Ising model on the rhombohedral lattice of chains, with J₁, J₂, J₃, J₄, J₅ and h

The infinite rhombohedral lattice of chains consists of the integer points (x, y, z) with x − y ≡ z mod 3, with metric R² = 10x² + 10xy + 10y² + z². Each site has a spin σ = ±1, and H = Σ J σᵢσⱼ − Σ h σᵢ, counting each pair once, with couplings labelled by symmetry class.

class | R² | example | pairs per site
1 | 9 | (0,0,0) to (0,0,3) | 1
2 | 11 | (0,0,0) to (1,0,1) | 3
3 | 14 | (0,0,0) to (0,1,2) | 3
4 | 26 | (0,0,0) to (1,0,4) | 3
5 | 30 | (0,0,0) to (1,1,0) | 3

Bound the ground-state energy per site, E₀, for (J₁, J₂, J₃, J₄, J₅, h) = (4, −3, 2, 1, −1, 5), (4, 1, 1, 3, −1, 22), (3, 1, 1, 1, −1, 1) and (3, 1, 1, −3, 2, 16).

With spatial averages M = ⟨σ⟩ and C = ⟨σᵢσⱼ⟩, the energy per site is E = J₁C₁ + 3J₂C₂ + 3J₃C₃ + 3J₄C₄ + 3J₅C₅ − hM. An inequality that holds in every state of a small cluster can be averaged over all the cluster's symmetry images. That makes it a linear constraint on these moments in any configuration, periodic or not. Below, a, b, c, … are the values on a cluster's sites, in order, and brackets give the classes of their pairs. Each step adds a constraint that the last optimum violates, and minimizes E again. The steps were picked from a wider search, with the final certificate known.

For (4, −3, 2, 1, −1, 5), E = −5M + 4C₁ − 9C₂ + 6C₃ + 3C₄ − 3C₅. Term by term, E ≥ −30 at the moments (M, C₁, C₂, C₃, C₄, C₅) = (1, −1, 1, −1, −1, 1).
On the pair a (0,0,0), b (1,0,4) [in class 4], L₁ = ⟨(1−a)(1−b)⟩ = 1 − 2M + C₄ ≥ 0. It was −2 at the last optimum; now linear programming gives E ≥ −25 at (0, −1, 1, −1, −1, 1).
On the triangle a (0,0,0), b (1,0,1), c (0,1,2) [ab, bc in class 2; ac in 3], ⟨(a−b+c)²⟩ = 3 − 4C₂ + 2C₃ ≥ 1, as the sum is odd, so L₂ = 1 − 2C₂ + C₃ ≥ 0. It was −2; now E ≥ −16 at (0, −1, 0, −1, −1, 1).
On (1,0,−2), (0,0,0), (0,1,2) [ab, bc in 3; ac in 4], (a+b+c)² ≥ 1 gives L₃ = 1 + 2C₃ + C₄ ≥ 0. It was −2; now E ≥ −15 at (1, −1, 0, −1, 1, 1).
On (0,0,0), (0,0,3) [in class 1], L₄ = ⟨(1−a)(1−b)⟩ = 1 − 2M + C₁ ≥ 0. It was −2; now E ≥ −29/2 at (0, −1, 1/2, 0, −1, 1).
On (0,0,0), (1,0,1), (0,0,3) [ac in 1; ab in 2; bc in 3], (a−b+c)² ≥ 1 gives L₅ = 1 + C₁ − C₂ − C₃ ≥ 0. It was −1/2; now E ≥ −94/7 at (1/7, −5/7, 3/7, −1/7, −5/7, 1).
The certificate is E + 94/7 = (9/14)L₁ + (24/7)L₂ + (33/14)L₃ + (13/7)L₄ + (15/7)L₅ + 3(1 − C₅), in which no term is negative. From above, a search of periodic cells suggests σ = −1 only where z ≡ 0, 1, 2 mod 7 (7-site cell). Per cell 6 of 7, 6 of 21, 12 of 21, 18 of 21 and 0 of 21 pairs are antiparallel, which matches the optimum, so E₀ = −94/7.
Relative to the ordering energy (a uniformly random configuration’s energy minus this one’s), 94/7, the gap went 123%, 86%, 19%, 12%, 8.0%, 0, and dropping one constraint reopens it to 2.4% (L₁), 41% (L₂), 19% (L₃), 12% (L₄) or 8.0% (L₅). For general couplings the multipliers are (24J₄ + 3h − 6J₁ − 6J₂ − 12J₃)/14 on L₁, (3J₃ + h − 2J₁ − 9J₂ − 6J₄)/7 on L₂, (6J₁ + 6J₂ + 12J₃ + 18J₄ − 3h)/14 on L₃, (3J₁ + 3J₂ + 6J₃ − 12J₄ + 2h)/7 on L₄, (4J₁ − 3J₂ − 6J₃ + 12J₄ − 2h)/7 on L₅ and −3J₅ on (1 − C₅). Varying J₃ alone, the proof holds for −1/6 ≤ J₃ ≤ 11/4. Below −1/6 the structure is beaten by σ = −1 only where z ≡ 0, 1, 2, 3 mod 8 (8-site cell), with moments (0, −1/2, 1/2, 0, −1, 1). Above 11/4 it is beaten by σ = −1 only where z ≡ 0, 1, 2 mod 6 (6-site cell), with moments (0, −1, 1/3, −1/3, −1/3, 1).

For (4, 1, 1, 3, −1, 22), E = −22M + 4C₁ + 3C₂ + 3C₃ + 9C₄ − 3C₅. With L₁ to L₅, E ≥ −19 at (0, −1, −1, 0, −1, 1).
On (0,0,−3), (0,0,0), (1,0,1) [ab in 1; bc in 2; ac in 4], (a+b+c)² ≥ 1 gives L₆ = 1 + C₁ + C₂ + C₄ ≥ 0. It was −2; now E ≥ −37/2 at (1/2, 0, −1, −1/2, 0, 1).
On (0,0,0), (0,1,2) [in class 3], L₇ = ⟨(1−a)(1−b)⟩ = 1 − 2M + C₃ ≥ 0. It was −1/2; now E ≥ −17 at (1/2, 0, −1, 0, 0, 1).
On (0,0,0), (1,0,1) [in class 2], L₈ = ⟨(1−a)(1−b)⟩ = 1 − 2M + C₂ ≥ 0. It was −1; now E ≥ −50/3 at (1/3, −1/3, −1/3, −1/3, −1/3, 1).
On the parallelogram a (0,1,−1), b (0,0,0), c (0,1,2), d (0,0,3) [ac, bd in 1; ab, cd in 2; bc in 3; ad in 4], ⟨(a+b+c+d−1)²⟩ = 5 − 8M + 4C₁ + 4C₂ + 2C₃ + 2C₄ ≥ 1, so L₉ = 2 − 4M + 2C₁ + 2C₂ + C₃ + C₄ ≥ 0. It was −4/3; now E ≥ −44/3 at (1/3, −1/3, 1/3, −1/3, −1/3, 1).
The certificate is E + 44/3 = (41/6)L₁ + (1/2)L₂ + (1/6)L₃ + (1/6)L₇ + 2L₉ + 3(1 − C₅). Take σ = −1 only where z ≡ 0, 1 mod 6 (6-site cell). Per cell 4 of 6, 6 of 18, 12 of 18, 12 of 18 and 0 of 18 pairs are antiparallel, which matches the optimum, so E₀ = −44/3.
Relative to the ordering energy, 44/3, the gap went 30%, 26%, 16%, 14%, 0, and dropping one constraint reopens it to 64% (L₁), 2.3% (L₃), 0.91% (L₇) or 14% (L₉). Dropping just L₂ costs nothing. For general couplings the multipliers are (12J₄ + h − 2J₁ − 3J₂ − 6J₃)/6 on L₁, (J₁ − 3J₂)/2 on L₂, (3J₂ + 6J₃ + 6J₄ − J₁ − h)/6 on L₃, (3J₂ + 6J₃ + 2h − 4J₁ − 12J₄)/6 on L₇, J₁/2 on L₉ and −3J₅ on (1 − C₅). Varying h alone, the proof holds for 43/2 ≤ h ≤ 23. Below 43/2 the structure is beaten by σ = −1 only where z ≡ 0, 1, 2 mod 7 (7-site cell), with moments (1/7, −5/7, 3/7, −1/7, −5/7, 1).

For (3, 1, 1, 1, −1, 1), E = −M + 3C₁ + 3C₂ + 3C₃ + 3C₄ − 3C₅. With L₁ to L₉, E ≥ −17/2 at (−1/2, −1, −1, −1, 1, 1).
On the sites of L₅, (a+b+c)² ≥ 1 gives L₁₀ = 1 + C₁ + C₂ + C₃ ≥ 0. It was −2; now E ≥ −7 at (0, −1, 1/3, −1/3, −1/3, 1).
The certificate is E + 7 = L₃ + (7/4)L₆ + (1/4)L₉ + (3/4)L₁₀ + 3(1 − C₅). Take σ = −1 only where z ≡ 0, 1, 2 mod 6 (6-site cell). Per cell 6 of 6, 6 of 18, 12 of 18, 12 of 18 and 0 of 18 pairs are antiparallel, which matches the optimum, so E₀ = −7.
Relative to the ordering energy, 7, the gap went 21%, 0, and dropping one constraint reopens it to 29% (L₃), 25% (L₆), 4.8% (L₉) or 21% (L₁₀). The simpler choice of σ = −1 only where z ≡ 0, 2 mod 5 (5-site cell) has moments (1/5, 1/5, −3/5, 1/5, −3/5, 1), so the certificate's nonzero terms are L₃ = 4/5 and L₁₀ = 4/5, and it lies 4/5 + (3/4)·(4/5) = 7/5 above the lower bound.

For (3, 1, 1, −3, 2, 16), E = −16M + 3C₁ + 3C₂ + 3C₃ − 9C₄ + 6C₅. With L₁ to L₁₀, E ≥ −70/3 at (1/3, −1/3, −1/3, −1/3, 1, −1).
On (0,0,0), (1,1,0), (1,0,4) [ac, bc in 4; ab in 5], (a+b−c)² ≥ 1 gives L₁₁ = 1 − 2C₄ + C₅ ≥ 0. It was −2; now E ≥ −14 at (1/2, 0, 0, 0, 0, −1).
On (2,−1,0), (0,0,0), (1,1,0) [all pairs in class 5], (a+b+c)² ≥ 1 gives L₁₂ = 1 + 3C₅ ≥ 0. It was −2; now E ≥ −118/9 at (4/9, −1/9, −1/9, −1/9, 1/3, −1/3).
On the tetrahedron a (2,−1,0), b (0,0,0), c (1,1,0), d (1,0,4) [ad, bd, cd in 4; ab, ac, bc in 5], ⟨(a+b+c−d−1)²⟩ = 5 − 4M − 6C₄ + 6C₅ ≥ 1, so L₁₃ = 2 − 2M − 3C₄ + 3C₅ ≥ 0. It was −8/9; now E ≥ −62/5 at (2/5, −1/5, −1/5, −1/5, 3/5, 1/5).
On the tetrahedron a (0,0,0), b (1,0,1), c (0,1,2), d (0,0,3) [ad in 1; ab, bc, cd in 2; ac, bd in 3], ⟨(a+b+c+d−1)²⟩ = 5 − 8M + 2C₁ + 6C₂ + 4C₃ ≥ 1, so L₁₄ = 2 − 4M + C₁ + 3C₂ + 2C₃ ≥ 0. It was −4/5; now E ≥ −12 at (1/2, 0, 0, 0, 2/3, 1/3).
On the octahedron a (1,0,−2), b (0,1,−1), c (0,0,0), d (1,1,0), e (1,0,1), f (0,1,2) [ae, bf in 1; ab, bc, bd, ce, de, ef in 2; ac, ad, be, cf, df in 3; af in 4; cd in 5], ⟨(a+b+c+d+e+f−3)²⟩ = 15 − 36M + 4C₁ + 12C₂ + 10C₃ + 2C₄ + 2C₅ ≥ 1, so L₁₅ = 7 − 18M + 2C₁ + 6C₂ + 5C₃ + C₄ + C₅ ≥ 0. It was −1; now E ≥ −58/5 at (3/5, 1/5, 1/5, 1/5, 11/15, 7/15).
The certificate is E + 58/5 = (11/5)L₄ + L₇ + (3/5)L₈ + (19/5)L₁₁ + (3/5)L₁₃ + (2/5)L₁₅. Take σ = −1 only where x + 2y + z ≡ 0 mod 5 (5-site cell). Per cell 2 of 5, 6 of 15, 6 of 15, 2 of 15 and 4 of 15 pairs are antiparallel, which matches the optimum, so E₀ = −58/5.
Relative to the ordering energy, 58/5, the gap went 101%, 21%, 13%, 6.9%, 3.4%, 0, and dropping one constraint reopens it to 11% (L₄), 3.4% (L₇), 3.4% (L₈), 11% (L₁₁), 6.3% (L₁₃) or 3.4% (L₁₅). As C₂ = 1/5 − (2/5)L₄ − L₇ − (1/5)L₈ + (2/5)L₁₁ − (1/5)L₁₃ + (1/5)L₁₅, any configuration within ε of E₀ has 1/5 − ε ≤ C₂ ≤ 1/5 + (1/2)ε.

The searches whose results were kept took 1 s.